Casimir inequalities for a spin-½ Heisenberg strip with five sites, two squares and one pendant spin per cell

Each cell n ∈ ℤ has spins aₙ, bₙ, cₙ, dₙ and fₙ of length ½ (ħ = 1), and

H = Σₙ [4 (aₙ·bₙ + bₙ·fₙ + cₙ·aₙ₊₁ + fₙ·cₙ₊₁) + 3 (aₙ·cₙ + cₙ·fₙ + cₙ·dₙ)].

Bound the ground-state energy per cell, e, in exact rationals by adding angular momenta.

Bounds and percentage ranges are rounded outwards (lower ends down, upper ends up), but a fraction's decimal after ≈ is rounded to the nearest. The gap and percentages come from the printed bounds.

Averaged over n, let x = ⟨aₙ·bₙ + bₙ·fₙ⟩/2, y = ⟨aₙ·cₙ + cₙ·fₙ⟩/2, z = ⟨cₙ·dₙ⟩ and u = ⟨cₙ·aₙ₊₁ + fₙ·cₙ₊₁⟩/2, so that e = 8x + 6y + 3z + 8u. A block here is two groups of spins, with one coupling inside each and one between them. The pairs in a group of total length A add up to [A(A + 1) − Σs(s + 1)]/2, and groups of lengths A ≥ B have a scalar product in [−B(A + 1), AB]. A block's lowest level, averaged over its images under the lattice's symmetries, is a linear inequality on the means, and a linear program combines these.

Single bonds give x ≥ −3/4, y ≥ −3/4, z ≥ −3/4 and u ≥ −3/4, so e ≥ −6 − 9/2 − 9/4 − 6 = −75/4 = −18.75.

Blocks of three spins:
- b₁·(a₁ + f₁) ≥ −½×(1 + 1), so x ≥ −1/2 (the last optimum had −3/4).
- c₁·(a₁ + f₁) ≥ −½×(1 + 1), so y ≥ −1/2 (was −3/4).
- c₁·(d₁ + a₂) ≥ −½×(1 + 1), so z + u ≥ −1 (was −3/2).
- c₂·(f₁ + a₃) ≥ −½×(1 + 1), so u ≥ −1/2 (was −3/4).
Then e = 8x + 6y + 3(z + u) + 5u ≥ −4 − 3 − 3 − 5/2 = −25/2 = −12.5. An optimal point is x = −1/2, y = −1/2, z = −1/2, u = −1/2.

Blocks of four spins:
- a₂·(c₁ + b₂ + c₂) ≥ −½×(3/2 + 1), so x + y + u ≥ −5/4 (was −3/2).
- c₁·(d₁ + f₁ + a₂) ≥ −½×(3/2 + 1), so y + z + u ≥ −5/4 (was −3/2).
- c₂·(f₁ + d₂ + a₃) ≥ −½×(3/2 + 1), so z + 2u ≥ −5/4 (was −3/2).
Then e = 4x + 4(x + y + u) + 2(y + z + u) + (z + 2u) ≥ −2 − 5 − 5/2 − 5/4 = −43/4 = −10.75. An optimal point is x = −1/2, y = −3/8, z = −1/2, u = −3/8.

Blocks of five spins:
- c₁·(a₁ + d₁ + f₁ + a₂) ≥ −½×(2 + 1), so 2y + z + u ≥ −3/2 (was −13/8).
- c₂·(f₁ + a₂ + d₂ + a₃) ≥ −½×(2 + 1), so y + z + 2u ≥ −3/2 (was −13/8).
Then e = (11/2)x + (5/2)(x + y + u) + (1/2)(2y + z + u) + (5/2)(y + z + 2u) ≥ −11/4 − 25/8 − 3/4 − 15/4 = −83/8 = −10.375. An optimal point is x = −1/2, y = −3/8, z = −3/8, u = −3/8.

Blocks of six spins:
- c₂·(f₁ + a₂ + d₂ + f₂ + a₃) ≥ −½×(5/2 + 1), so 2y + z + 2u ≥ −7/4 (was −15/8).
Then e = 6x + 2(x + y + u) + 2(y + z + 2u) + (2y + z + 2u) ≥ −3 − 5/2 − 3 − 7/4 = −41/4 = −10.25. An optimal point is x = −1/2, y = −1/4, z = −1/4, u = −1/2.

All two-group blocks of up to six among seven consecutive spins (ordered a₁, b₁, c₁, d₁, f₁, a₂, …), with 21 unknowns, stay at −41/4.

From above, take products of blocks in which two groups at full length are coupled to their least total spin. The projection theorem gives the moments, and a bond between blocks has their product. Periods of 1 and 2 cells were searched.
- Single spins, repeated every cell: point a₁, d₁, f₁ up and b₁, c₁ down. Then x = −1/4, y = −1/4, z = −1/4 and u = −1/4, so e ≤ −25/4 = −6.25.
- Pairs: nothing lower was found.
- Up to five spins, repeated every cell: couple a₁ + d₁ + f₁ (spin 3/2) with b₁ + c₁ (spin 1) to total spin ½, pointing up, so that, for example, ⟨a₁·b₁⟩ = −5/12, ⟨aᶻ₁⟩ = 5/18 and ⟨bᶻ₁⟩ = −1/6. Then x = −5/12, y = −5/12, z = −5/12 and u = −5/108, so e ≤ −805/108 ≈ −7.4537.

Numerically, locally translation-invariant density matrices on 11 spins certify e ≥ −9.269 (1 s for the best cluster tried), and a matrix-product state of bond dimension 32 certifies e ≤ −9.065 (1 s). The gap between the rational bounds −41/4 and −805/108 is 2.80, about 31% of |e| ≈ 9.065. By the numerical bounds, the rational lower bound's own error is 35 to 43% of that gap.

The matrix-product state has x = −0.4600, y = −0.2953, z = −0.3769 and u = −0.3103 (uncertified). Its excess over −41/4 is the sum of each inequality's slack times its multiplier:

inequality | slack | multiplier | product
x ≥ −1/2 | 0.0400 | 6 | 0.2400
x + y + u ≥ −5/4 | 0.1844 | 2 | 0.3688
y + z + 2u ≥ −3/2 | 0.2072 | 2 | 0.4144
2y + z + 2u ≥ −7/4 | 0.1619 | 1 | 0.1619

These products, from the rounded means, add up to 1.1851.

With coupling J on the x and u bonds, e = 2Jx + 6y + 3z + 2Ju. Other blocks then matter too:
- c₁·(a₁ + d₁ + f₁) ≥ −½×(3/2 + 1), so 2y + z ≥ −5/4.

J | optimal x, y, z, u | e ≥
0 to 3 | −1/2, −1/4, −3/4, −1/4 | −15/4 − (3/2)J
3 to 12 | −1/2, −1/4, −1/4, −1/2 | −9/4 − 2J